The best order of 6 unequal inverse-square repellers on a ring

6 classical particles move on a circle of radius 1: 3 of kind A (charge q = 1), 2 of kind B (charge q = 6) and 1 of kind C (charge q = 9). A pair at chord distance r adds qq′/r². Find the order in the ground state, and enclose its energy E₀.

Bounds, including the cost of other orders, are rounded outwards (lower ones down, upper ones up), and the closest rival's energy down and its slack up. Percentages come from the printed bounds.

Clusters first. Each pair is best off diametrically opposite, which gives AA 3 × 0.25, AB 6 × 1.5, AC 3 × 2.25, BB 1 × 9, BC 2 × 13.5. So E₀ ≥ 52.5. The sum of a triple's three such pair energies has the minimum (certified as below) AAA 1.000 (×1), AAB 4.000 (×6), AAC 5.693 (×3), ABB 14.374 (×3), ABC 20.250 (×6), BBC 47.725 (×1). Each pair lies in 4 triples, and dividing the total by 4 gives E₀ ≥ 63.60. The 15 clusters of 4, divided by 6, give 74.20. The 6 clusters of 5, divided by 4, give 85.04.

In a fixed cyclic order a pair's angle θ stays between 0 and 2π, and with r = 2 sin(θ/2) its energy has a second derivative of at least (1/8)qq′. Under shifts δ with Σqδ = 0, the pairs' Taylor terms ½ × (1/8)qq′(δ − δ′)² add up to (3/2)Σqδ², as Σq = 24. So trial angles with net torques G (per radian) bound their whole order by E ≥ E_trial − Σ (1/6)G²/q. Take ABABAC at 0, 58, 114, 171, 229, 294 degrees. For each later particle, a row gives the distance, the pair energy and the torque on that particle, each calculated from the angles.
A₁ | 0.97, 6.382, 11.513 | 1.677, 0.355, 0.231 | 1.994, 1.509, 0.119 | 1.82, 0.302, −0.138 | 1.089, 7.585, −11.68
B₂ | 0.939, 6.806, 12.8 | 1.668, 12.943, 8.567 | 1.994, 1.509, 0.119 | 1.766, 17.317, −9.207
A₃ | 0.954, 6.588, 12.134 | 1.687, 0.351, 0.224 | 2, 2.25, 0
B₄ | 0.97, 6.382, 11.513 | 1.758, 17.48, 9.491
A₅ | 1.075, 7.794, 12.234
particle | G | slack
A₁ | −0.045 | 0.00034
B₂ | −0.766 | 0.016
A₃ | 0.673 | 0.075
B₄ | −0.184 | 0.00094
A₅ | −0.516 | 0.044
C₆ | 0.838 | 0.013
The rows' pair energies sum to 16.133 + 38.575 + 9.189 + 23.862 + 7.794. The minimum for ABABAC is therefore in [95.40, 95.56].

trial for ABABAC | lower | upper | gap/E₀
equal spacing | 86.5 | 96.3 | 10%
equilibrium rounded to 5° | 94.0 | 95.7 | 1.8%
equilibrium rounded to 1° | 95.40 | 95.56 | 0.17%
equilibrium rounded to 0.1° | 95.5438 | 95.5458 | 0.0021%
Measured from the final upper bound, the cluster bounds leave 45%, 33%, 22% and 11%.

The closest rival, AABBAC, taken at 0, 33, 88, 174, 232, 297, has the torques −0.161, 0.062, −0.831, 0.423, −0.376, 0.882, so it can't go below its energy less its slack, 96.383 − 0.068 = 96.315. Certifying all 6 orders (up to rotation and reflection) at their equilibria, in interval arithmetic, took under 0.01 s.
rank | order | spacings, each to the nearest degree | E, at least
1 | ABABAC | 58, 57, 57, 58, 66, 66 | 95.5456
2 | AABBAC | 33, 55, 87, 58, 65, 63 | 96.376
3 | AABABC | 33, 54, 56, 57, 98, 62 | 96.81
4 | AABACB | 32, 54, 57, 65, 97, 54 | 97.03
5 | AAABBC | 31, 31, 53, 86, 97, 61 | 98.26
6 | AAABCB | 31, 31, 53, 97, 97, 53 | 99.00
The first equilibrium's energy is at most 95.5457. So 95.5456 ≤ E₀ ≤ 95.5457, and the ground state is ABABAC. Any inequivalent order costs at least 0.83 more, about 0.87% of E₀.